Relaxation rate of the Fredrickson–Andersen chain with a softened constraint

In equilibrium the sites of an infinite chain independently hold 0 or 1, with probabilities 1/4 and 3/4. Site i is redrawn at rate 1 if at least one of the sets {i − 1} and {i + 1} holds only 1's, and at rate 1/10 otherwise. Bound the generator's gap Δ.

All bounds are rounded outwards (lower ones down, upper ones up). The percentage width comes from the printed bounds, as does the percentage after “at least”, which is rounded down.

Minus the generator is H = Σhᵢ, where hᵢ = g(1 − average over site i), and the rate g depends on the context, which is written with a dot for that site. Comparison with independent sites gives Δ ≥ 1/10.

On 2 free sites (in parentheses) between fixed ones, the nonzero blocks of H are
0(00,01,10,11)0: [[6,−3,−3,0], [−1,31,0,−30], [−1,0,31,−30], [0,−10,−10,20]]/40, characteristic polynomial x(40x − 31)(40x² − 57x + 8), eigenvalues 0, (57 − √1969)/80, 31/40, (57 + √1969)/80
0(00,01,10,11)1 (and 1 more with this spectrum): [[33,−30,−3,0], [−10,40,0,−30], [−1,0,31,−30], [0,−10,−10,20]]/40, characteristic polynomial x(x − 1)(40x² − 84x + 35), eigenvalues 0, (21 − √91)/20, 1, (21 + √91)/20
1(00,01,10,11)1: [[6,−3,−3,0], [−1,4,0,−3], [−1,0,4,−3], [0,−1,−1,2]]/4, eigenvalues 0, 1 (×2), 2

On 3 free sites, the slowest blocks of H are
0(000,001,010,011,100,101,110,111)0: [[9,−3,−3,0,−3,0,0,0], [−1,34,0,−30,0,−3,0,0], [−1,0,61,−30,0,0,−30,0], [0,−10,−10,50,0,0,0,−30], [−1,0,0,0,34,−3,−30,0], [0,−1,0,0,−1,32,0,−30], [0,0,−10,0,−10,0,50,−30], [0,0,0,−10,0,−10,−10,30]]/40, eigenvalues 0, 0.221, (21 − √91)/20, 0.646, 0.973, …
0(000,001,010,011,100,101,110,111)1 (and 1 more with this spectrum): [[36,−30,−3,0,−3,0,0,0], [−10,43,0,−30,0,−3,0,0], [−1,0,61,−30,0,0,−30,0], [0,−10,−10,50,0,0,0,−30], [−1,0,0,0,61,−30,−30,0], [0,−1,0,0,−10,41,0,−30], [0,0,−10,0,−10,0,50,−30], [0,0,0,−10,0,−10,−10,30]]/40, eigenvalues 0, 0.475, 0.856, 1, 1.23, …

A short certificate, checked exactly, is M = {h₁,h₂} + ΣᵢΣ_P aᵢ(P) g(P) Pᵢ ≥ 0, where h = Σg(P) P, with one projector P for each context:
context | g | a₁, a₂ | g − Σa
0·0 | 1/10 | −0.05, −0.06 | 0.21
0·1 | 1 | 0.7, 0.09 | 0.21
1·0 | 1 | 0.1, 0.69 | 0.21
1·1 | 1 | 0.4, 0.39 | 0.21
The anticommutators have total weight 1 at distance 1, as in H², and farther terms commute and have products ≥ 0. So the translates of M add up to at most H² − 0.21H, and Δ ≥ 0.21.

Upper bounds. A test function Σₓe^(ikx)uₓ gives Δ ≤ f/S, its Dirichlet form over its variance, per site. Below, [w] is 1 where the string w occurs and 0 elsewhere. For u = [000] at k = 0, f sums probability × rate × |change|² over one direction of each move that contributes: 00(1→0)00 3/1024 × 1/40 × 9; 00(1→0)01 9/1024 × 1/40 × 4; 00(1→0)1 9/256 × 1/4 × 1; 10(1→0)00 9/1024 × 1/40 × 4; 10(1→0)01 27/1024 × 1/40 × 1; 1(1→0)00 9/256 × 1/4 × 1. S is the Fourier sum of the covariances at all distances, and both come from unrounded values. The best few distinct bounds from each length of string, with k the best multiple of π/2 or π/3 for each u:
u | mean | covariance at distance 0, 1, … | k | S | f | Δ ≤
[0] | 1/4 | 3/16 | 0 | 3/16 | 453/2560 | 151/160
[00] | 1/16 | 15/256, 3/256 | 0 | 21/256 | 3/40 | 32/35
[11] | 9/16 | 63/256, 27/256 | 0 | 117/256 | 63/128 | 14/13
[000] | 1/64 | 63/4096, 15/4096, 3/4096 | 0 | 99/4096 | 423/20480 | 47/55
[101] | 9/64 | 495/4096, −81/4096, 27/4096 | π | 711/4096 | 3303/20480 | 367/395
[0000] | 1/256 | 255/65536, 63/65536, 15/65536, 3/65536 | 0 | 417/65536 | 1851/327680 | 617/695
[00000] | 1/1024 | 0.000976, 0.000243, 0.0000601, 0.0000143, … | 0 | 0.001616 | 0.001534 | 0.950
[000000] | 1/4096 | 0.000244, 0.0000610, 0.0000152, 3.76×10⁻⁶, … | 0 | 0.000406 | 0.000414 | 1.02
Optimizing u on 2, 3, 7, 9 sites (2, 4, 64, 256 parameters, 0.6 s) gives Δ ≤ 0.862, 0.726, 0.6501, 0.6493 at k = 0.

Lower bounds. Let εₘ be the least nonzero level of m consecutive terms with the worst fixed boundary. Terms more than 1 apart commute, so their products are ≥ 0, and ‖h‖ ≤ 1. Squaring the block and adding its translates, as Knabe did, then gives Δ ≥ (mεₘ − 1)/(m − 1). Gosset and Mozgunov's weights j(m + 1 − j) on the terms give (75/77)(ε₈ − 1/15) at m = 8. More flexibly, a semidefinite program makes Σᵢⱼhᵢhⱼ/(m − |i − j|) − γΣhᵢ/m + Y⊗1 − 1⊗Y ≥ 0 on the block, where Y acts on the excited states of m − 1 terms, within each class of strings that they connect. Over all translates Y cancels and only distant products are missing, so H² ≥ γH and Δ ≥ γ.
m | largest matrix | εₘ ≥ | that boundary | Knabe | Gosset–Mozgunov | unknowns in Y | γ | seconds
2 | 4 | 0.1578 | 0…0 | none | none | 4 | 0.210 | 0.02
3 | 8 | 0.2211 | 0…0 | none | none | 24 | 0.355 | 0.03
4 | 16 | 0.2858 | 0…0 | 0.0477 | 0.102 | 112 | 0.494 | 0.05
5 | 32 | 0.3484 | 0…0 | 0.1855 | 0.224 | 480 | 0.589 | 0.1
6 | 64 | 0.3996 | 0…0 | 0.279 | 0.303 | 1984 | 0.638 | 2
7 | 128 | 0.4215 | 0…0 | 0.325 | 0.338 | 8064 | 0.6473 | 90
8 | 256 | 0.4258 | 0…0 | 0.343 | 0.349 | – | not run | 0.1

What mattered at m = 6. Each version of that inequality is limited by a worst block state (uncertified), whose products at distance 0, 1, … add up to about the best γ, in units of its energy. With Y = 0 it has 20, 20, 10, 10, 20, 20% of its energy on successive terms, whereas Y forces equal shares.
version | % of its energy in the leading contexts | products by distance | γ
Y = 0 | 0·1: 33, 1·0: 33, 0·0: 31, 1·1: 3 | 0.721, −0.399, 0.055, 0.012, 0.002, 0.0004 | 0.391
no products beyond distance 1 | 0·0: 94, 0·1: 3, 1·0: 3, the rest: <1 | 0.150, 0.062 | 0.211
full | 0·1: 33.4, 1·0: 33.4, 0·0: 31.0, 1·1: 2.2 | 0.721, −0.343, 0.133, 0.070, 0.038, 0.020 | 0.638

So 0.6473 ≤ Δ ≤ 0.6493, a width of 0.31% of the upper bound. The level ε₈ ≤ 0.4259, with 17, 18, 10, 5, 5, 10, 18, 17% of its energy on successive terms, lies at least 34% below Δ: the ends put it inside the bulk gap.